12 repelling beads joined by 20 springs

Classical beads a to l move in three dimensions. Each of the springs ab, al, bc, be, bk, cd, cf, cl, de, ef, eh, fg, fi, gh, hi, hk, ij, il, jk, kl has the energy r²/2, and each of the 66 pairs of beads adds 1/r, r being their distance. Springs can cross. Enclose the lowest energy E₀.

Bounds are rounded outwards (lower ones down, upper ones up), the best c down, and energies in other dimensions up. Gaps come from the printed bounds.

For any w > 0, 1/r ≥ m(w) − wr²/2 with m = (3/2)w^(1/3), and equality at w = 1/r³. Giving each pair a weight w leaves Σ m(w) plus a quadratic form in the positions, with the matrix Ω = L − L(w), where L is the springs' graph Laplacian and L(w) that of the weights. So Ω ⪰ 0 proves E₀ ≥ Σ m(w).

Equal weights. The degrees are 2, 4, 4, 2, 4, 4, 2, 4, 4, 2, 4, 4, and det(λ − L) = λ(λ − 3)²(λ − 5)(λ² − 9λ + 12)(λ³ − 10λ² + 29λ − 22)². Its lowest nonzero root, 1.1864, must cover the eigenvalue 12w of L(w), so w = 0.09886 (rounded down) and E₀ ≥ 45.77.

Paths. There are 20, 28, 16, 2 pairs at graph distances D = 1, 2, 3, 4. Try w = c/D³. By Cauchy–Schwarz a pair's r² is at most D times the sum of r² along a shortest path, so it loads each spring there by c/D², shared equally among such paths. The loads, divided by c, are
be bk cf cl eh fi hk il: 1 + (10/3)/4 + (65/24)/9 + (3/8)/16 = 2.1577
bc ef hi kl: 1 + (8/3)/4 + (25/12)/9 + (1/4)/16 = 1.9138
ab al cd de fg gh ij jk: 1 + (7/3)/4 + (9/4)/9 + (1/2)/16 = 1.8646
Loads up to 1 keep Ω ⪰ 0, so c ≈ 0.4635. The unrounded c gives m ≈ 1.1608, 0.5804, 0.3869, 0.2902 and E₀ ≥ 46.23. Testing Ω directly allows c = 0.6051, for 50.53.

Free weights. E is convex in the Gram matrix of the beads, so its minimum in 11 dimensions is easy to find, and its unrounded distances give the best w, here rounded down.
pairs | D | r | w | m
ab al cd de fg gh ij jk | 1 | 1.287 | 0.469 | 1.16542
bc ef hi kl | 1 | 1.253 | 0.508 | 1.19687
be bk cf cl eh fi hk il | 1 | 1.418 | 0.35 | 1.05709
ac ak bd df eg gi hj jl | 2 | 1.915 | 0.142 | 0.78257
ae ai bj cg dh dl fj gk | 2 | 2.647 | 0.0539 | 0.56661
bf ck ei hl | 2 | 2.099 | 0.108 | 0.71433
bh ci ek fl | 2 | 2.005 | 0.124 | 0.74799
bl ce fh ik | 2 | 1.325 | 0.429 | 1.13130
ad aj dg gj | 3 | 2.851 | 0.0431 | 0.52592
af ah bg cj di dk ej gl | 3 | 3.003 | 0.0369 | 0.49938
bi ch el fk | 3 | 2.143 | 0.101 | 0.69855
ag dj | 4 | 4.032 | 0.0152 | 0.37157
Ω has the diagonal 0.495, 1.328, 1.328, 0.495, 1.328, 1.328, 0.495, 1.328, 1.328, 0.495, 1.328, 1.328, and exact elimination finds only the positive pivots 0.495, 0.759, 1.14, 0.259, 0.423, 0.370, 0.228, 0.359, 0.03, 0.01, 0.01. So E₀ ≥ 53.371. Weights of 14 digits (0.01 s) give 53.402099, and with the best of 150 descents in 3D,
53.402099 ≤ E₀ ≤ 53.402100.

Relative to the upper bound, the gap is 14% with equal weights, 13% with paths, 5.4% with the best c and under 0.0001% with free weights. The relaxed optimum spans 3 dimensions (numerically), with Σx² = 12.2, 12.2, 2.14 along its principal axes. The best energies found in 1D (74.1888) and in 2D (54.9962) obey the same bound.